Sums of squares for the gap of a qutrit chain with a matrix-product ground state

On an infinite chain with the states |0⟩, |1⟩, |2⟩, Ω has amplitudes ⋯A(s₁)A(s₂)⋯, where
A(0) = [[0,1], [1,1]]
A(1) = [[1,0], [0,−1]]
A(2) = [[1,0], [−1,1]]
In H = Σhᵢ, each h projects 2 adjacent sites on the kernel of their density matrix in Ω. Bound the bulk gap Δ.

All bounds are rounded outwards (lower ones down, upper ones up). The percentage width comes from the printed bounds, as does the percentage after “at least”, which is rounded down.

The entries of A(s₁)A(s₂) give the 2-site states that occur in Ω:
(1,1): |00⟩ − |02⟩ + |11⟩ + |12⟩ + |21⟩ + |22⟩
(1,2): |00⟩ − |01⟩ + |02⟩ + |10⟩ + |20⟩
(2,1): |00⟩ + |01⟩ − |10⟩ + |12⟩ + |20⟩ − |21⟩ − 2|22⟩
(2,2): 2|00⟩ − |01⟩ + |02⟩ − |10⟩ + |11⟩ − |12⟩ − |21⟩ + |22⟩
They span 4 of 9 dimensions. Products of length 2 span all 2×2 matrices and 3 sites have exactly 4 zero-energy states. So on any longer stretch those differ only by their end indices, and Ω is the infinite chain's only one. The range of h is the orthogonal complement, spanned by these vectors:
|02⟩ + |12⟩ − |20⟩
|11⟩ − |12⟩ + |21⟩ − |22⟩
|00⟩ + |01⟩ − |11⟩ − |12⟩ + |21⟩
|00⟩ − |02⟩ + |10⟩ − |12⟩ − |20⟩ − |22⟩
2|01⟩ + 2|10⟩ + 2|11⟩ − |12⟩ − |21⟩

The transfer map E(X) = ΣA(s)XA(s)ᵀ is [[2,0,0,1], [−1,0,1,1], [−1,1,0,1], [2,0,0,3]] on X₁₁,X₁₂,X₂₁,X₂₂. From (x + 1)(x − 1)²(x − 4) = 0 its top eigenvalue is λ = 4, with left eigenvector L = diag(1, 1) and right R = [[3,1], [1,6]]. The next in modulus is 1, so the correlation length is 0.721.

One site has density matrix [[17,−6,4], [−6,9,−2], [4,−2,10]]/36. A single mode Σₓe^(ikx)(Oₓ − ⟨O⟩)Ω is orthogonal to Ω, so Δ is at most its energy f/S, where f and S are the Fourier sums over all x of ⟨O₀†HOₓ⟩ and of the connected Cₓ = ⟨O₀†Oₓ⟩:
O | ⟨O⟩ | C₀, C₁, C₂ | f | k | S | Δ ≤
|0⟩⟨0| | 17/36 | 323/1296, 89/1296, 77/5184 | 0.2517 + 0.06340 cos k | 0 | 0.4241 | 0.743
|0⟩⟨1| | −1/6 | 2/9, −7/144, 13/576 | 0.2137 − 0.06708 cos k | π | 101/270 | 0.751
|0⟩⟨2| | 1/9 | 43/162, 19/648, 53/5184 | 9727/31968 + (2417/95904) cos k | 0 | 427/1215 | 15/16
|1⟩⟨0| | −1/6 | 4/9, −7/144, 13/576 | 0.523 − 0.0272 cos k | π | 161/270 | 0.923
|1⟩⟨1| | 1/4 | 3/16, 0, 0 | 0.288 − 0.00637 cos k | 0 | 3/16 | 1.51
|1⟩⟨2| | −1/18 | 89/324, 25/648, −7/5184 | 0.346 + 0.0492 cos k | π/3 | 0.323 | 1.15
|2⟩⟨0| | 1/9 | 149/324, 19/648, 53/5184 | 0.607 + 0.00883 cos k | 0 | 0.546 | 1.13
|2⟩⟨1| | −1/18 | 20/81, 25/648, −7/5184 | 0.2618 + 0.06541 cos k | π/3 | 0.2953 | 0.998
|2⟩⟨2| | 5/18 | 65/324, 53/1296, 41/5184 | 0.226 − 0.00709 cos k | 0 | 293/972 | 0.727
Optimizing a plane wave of one tensor B that replaces the A's on 1, 2, 3, 4, 5 sites (8, 24, 72, 216, 648 parameters, 2 s) gives Δ ≤ 0.1853, 0.1795, 0.1788, 0.1787, 0.1787 at k = 0.

Lower bounds. Let εₘ be the least nonzero level of m consecutive terms with open ends. Terms more than 1 apart commute, so their products are ≥ 0, and ‖h‖ ≤ 1. Squaring the block and adding its translates, as Knabe did, then gives Δ ≥ (mεₘ − 1)/(m − 1), which no length below makes positive. Gosset and Mozgunov's weights j(m + 1 − j) on the terms give (25/21)(ε₄ − 1/5) at m = 4. More flexibly, a semidefinite program makes Σᵢⱼhᵢhⱼ/(m − |i − j|) − γΣhᵢ/m + Y⊗1 − 1⊗Y ≥ 0 on the block, where Y acts on the excited states of m − 1 terms, within each class of strings that they connect. Over all translates Y cancels and only distant products are missing, so H² ≥ γH and Δ ≥ γ.
m | largest matrix | εₘ ≥ | Gosset–Mozgunov | unknowns in Y | γ | seconds
2 | 27 | 0.2860 | none | 15 | fails (≈ −0.026) | <0.01
3 | 81 | 0.2409 | none | 276 | 0.150 | 0.1
4 | 243 | 0.2161 | 0.0191 | 3003 | 0.1753 | 8

What mattered at m = 3. Each version of that inequality is limited by a worst block state (uncertified), whose products at distance 0, 1, … add up to about the best γ, in units of its energy. With Y = 0 it has 20, 51, 29% of its energy on successive terms, whereas Y forces equal shares.
version | products by distance | γ
Y = 0 | 1.000, −1.141, 0.009 | none
no products beyond distance 1 | 1.0000, −0.9178 | 0.0822
full | 1.000, −0.864, 0.014 | 0.150

So 0.1753 ≤ Δ ≤ 0.1787, a width of 1.9% of the upper bound. The level ε₄ exceeds Δ by at least 20%. A ring of 9 sites has gap 0.1786 (uncertified).